An exciton moving across a magnetic field

An electron and a hole with mass ratio m_h/m_e = 4 have pseudomomentum K = 2 across a field B = 0.5, which puts their guiding centres K/B = 4 apart. In units with reduced mass and Coulomb coupling 1, their relative motion has H = ½(p + A)² + 0.02(x − 4)² + 0.02y² − 1/r, with A = (−0.15y, 0.15x, 0). Enclose E, the lowest level with even parity under z → −z, in the 3D continuum.

Bounds, including intermediate ones, are rounded outwards (lower ones down, upper ones up), and each ε up to which W ≥ 0 is proved is rounded down. Gaps and percentages come from the printed numbers.

Expanded, H = H₀ − 1/r with H₀ = ½p² + 0.03125ρ² − 0.16x + 0.15L_z + 0.32, where ρ² = x² + y². Its normal modes have Ω⁴ − 0.17Ω² + 0.0016 = 0, or Ω = 0.1 and 0.4, and motion along z is free. So its spectrum in the sector starts at E₀ = 0.25.

By the diamagnetic inequality, 0.48(p + A)² − 1/r ≥ −0.5/0.96. The rest of H is at least 0.0404, so E ≥ −0.4805. Giving 0.225p² to the attraction puts its level n = 1 at −0.5/0.45. Then H₀ − 0.225p² has Ω⁴ − 0.11375Ω² + 1.41016e-4 = 0, or Ω = 0.035405 and 0.33540; and a classical minimum of −0.27284, so it's at least −0.0875. Together, E ≥ −1.1987. From above, the trial function e^(−λr) with nℓ, m = 1s, 0 has ⟨H⟩ = 0.5λ² − λ + 0.32 + 0.0625/λ², and λ = 1.1 gives E ≤ −0.1233.

To prove E ≥ ε, show that H − ε has no negative eigenvalue. For a share t of the kinetic energy, write H − ε = [t(p² + λ²)/2 − 1/r] + W. The bracket is diagonal in the Sturmians, which are Coulomb functions with the common exponent λ and ⟨1/r⟩ = 1. Its entries are tλn − 1, with n = radial nodes + ℓ + 1, so only the first few are negative. If W ≥ 0, then W ≥ WP(PWP)⁻¹PW for any projector P (Aronszajn), and with P on a few Sturmians that leaves a finite matrix. For one function φ, with w = ⟨s, Wφ⟩ on each Sturmian s, the determinant changes sign, so that one negative eigenvalue is lifted, if ⟨φ, Wφ⟩ + Σw²/(tλn − 1) < 0. Sturmians left out of a table have w = 0.

Take t = 0.41, λ = 1.3 and ε = −0.37. Then H₀ − 0.205p² has Ω⁴ − 0.11875Ω² + 2.066406e-4 = 0, or Ω = 0.04202864 and 0.3420286; and a classical minimum of −0.2053565, so it's at least −0.013328. That is at least ε + tλ²/2 = −0.02355, so W ≥ 0. For the single Sturmian φ with nℓ, m = 1s, 0, which L_z annihilates,
  Wφ = [0.767/r − 0.155 + 0.03125ρ² − 0.16x]φ.
The table has each operator's element between s and φ at λ = 1. By scaling, w is their sum with the weights −0.155/1.3 ≈ −0.11923, 0.03125/1.3³ ≈ 0.014224 and −0.16/1.3² ≈ −0.094675, plus 0.767 for s = φ.
s (nℓ, m) | overlap | ρ² | x | w | tλn − 1 | w²/(tλn − 1)
1s, 0 | 1 | 2 | 0 | 0.6762 | −0.467 | −0.9791
2s, 0 | −√2/2 | −3√2 | 0 | 0.02396 | 0.066 | 0.008698
2p, 1 | 0 | 0 | −1 | 0.09468 | 0.066 | 0.1358
2p, −1 | 0 | 0 | 1 | −0.09468 | 0.066 | 0.1358
3s, 0 | 0 | 2√3 | 0 | 0.04927 | 0.599 | 0.0041
3p, 1 | 0 | 0 | 1/2 | −0.04734 | 0.599 | 0.0037
3p, −1 | 0 | 0 | −1/2 | 0.04734 | 0.599 | 0.0037
3d, 0 | 0 | −√6 | 0 | −0.03484 | 0.599 | 0.0020
4s, 0 | 0 | −1 | 0 | −0.01422 | 1.132 | 1.8e-4
4d, 0 | 0 | 1 | 0 | 0.01422 | 1.132 | 1.8e-4
The last column and ⟨φ, Wφ⟩ = 0.6762 add up to −0.0087 < 0. That lifts the bracket's only negative entry, so E ≥ −0.37.

Now P takes all Sturmians with n ≤ N. The upper bound is Rayleigh–Ritz's in the same shells, with its own λ, and both are checked in interval arithmetic.
N | functions | λ | t | lower | upper | gap/binding | seconds, given λ
1 | 1 | 1.4 | 0.39 | −0.37 | −0.123 | 0.60 | 0.04
2 | 4 | 1.1 | 0.38 | −0.202 | −0.1588 | 0.10 | 0.04
3 | 10 | 1.5 | 0.268 | −0.1717 | −0.1625 | 0.022 | 0.02
5 | 35 | 1.5 | 0.26 | −0.16488 | −0.16441 | 0.0011 | 0.05
7 | 84 | 1.5 | 0.26 | −0.164573 | −0.164535 | 9.2e-5 | 0.09
10 | 220 | 1.5 | 0.26 | −0.16454922 | −0.16454803 | 2.9e-6 | 0.3
14 | 560 | 2 | 0.17 | −0.164548461 | −0.164548440 | 5.1e-8 | 2
The binding energy obeys 0.414548440 ≤ E₀ − E ≤ 0.414548461, and relative gaps use its lower end. The earlier lower bounds fall short of the best upper one by 76% (diamagnetic inequality), 249% (shared kinetic energy) and 50% (one-function projection).

Perturbation theory from −1/2 adds 0.3825 at first order, and −0.01400 (ℓ = 0), −0.0576 (ℓ = 1) and −5/1536 (ℓ = 2) at second order. Its total, −0.1924, is below the best lower bound by 6.7% of the binding energy.

Keeping only the lowest angular momenta, at N = 7 and the same λ, with t searched afresh:
max ℓ | its weight in ψ at N = 14 (uncertified) | lower | upper
0 | 0.9129 | −0.36 | −0.125
1 | 0.0776 | −0.180 | −0.1602
2 | 0.0077 | −0.1664 | −0.16360
3 | 0.0015 | −0.16484 | −0.16432
4 | 2.9e-4 | −0.164618 | −0.164487

At N = 7 and λ = 1.5, a small t leaves more Sturmians with tλn < 1, and a large t makes W ≥ 0 fail sooner:
t | 1/(tλ) | W ≥ 0 is proved up to ε = | lower
0.03 | 22.2 | 0.2068 | none found
0.07 | 9.52 | 0.1481 | none found
0.1 | 6.67 | 0.1033 | −0.16506
0.26 | 2.56 | −0.1563 | −0.164573
0.44 | 1.52 | −0.5614 | −0.562

The best Ritz function's moments (uncertified), with the first trial's in brackets, are ⟨1/r⟩ ≈ 0.967 (1.10), ⟨x²⟩ ≈ 1.43 (0.826), ⟨y²⟩ ≈ 0.841 (0.826), ⟨z²⟩ ≈ 1.08 (0.826), ⟨x⟩ ≈ 0.559 (0) and ⟨L_z⟩ ≈ −0.0586 (0).

Other levels, bounded the same way:
sector | level | lower | upper | level − E ≥ | ≤
odd in z | 1 | 0.1157 | 0.1201 | 0.2802 | 0.2847

Varying K/B, which leaves E₀ the same:
K/B | binding at least | at most
0.4 | 0.69433 | 0.69434
2.4 | 0.59413 | 0.59414
4 | 0.41454 | 0.41455
5.2 | 0.23406 | 0.23415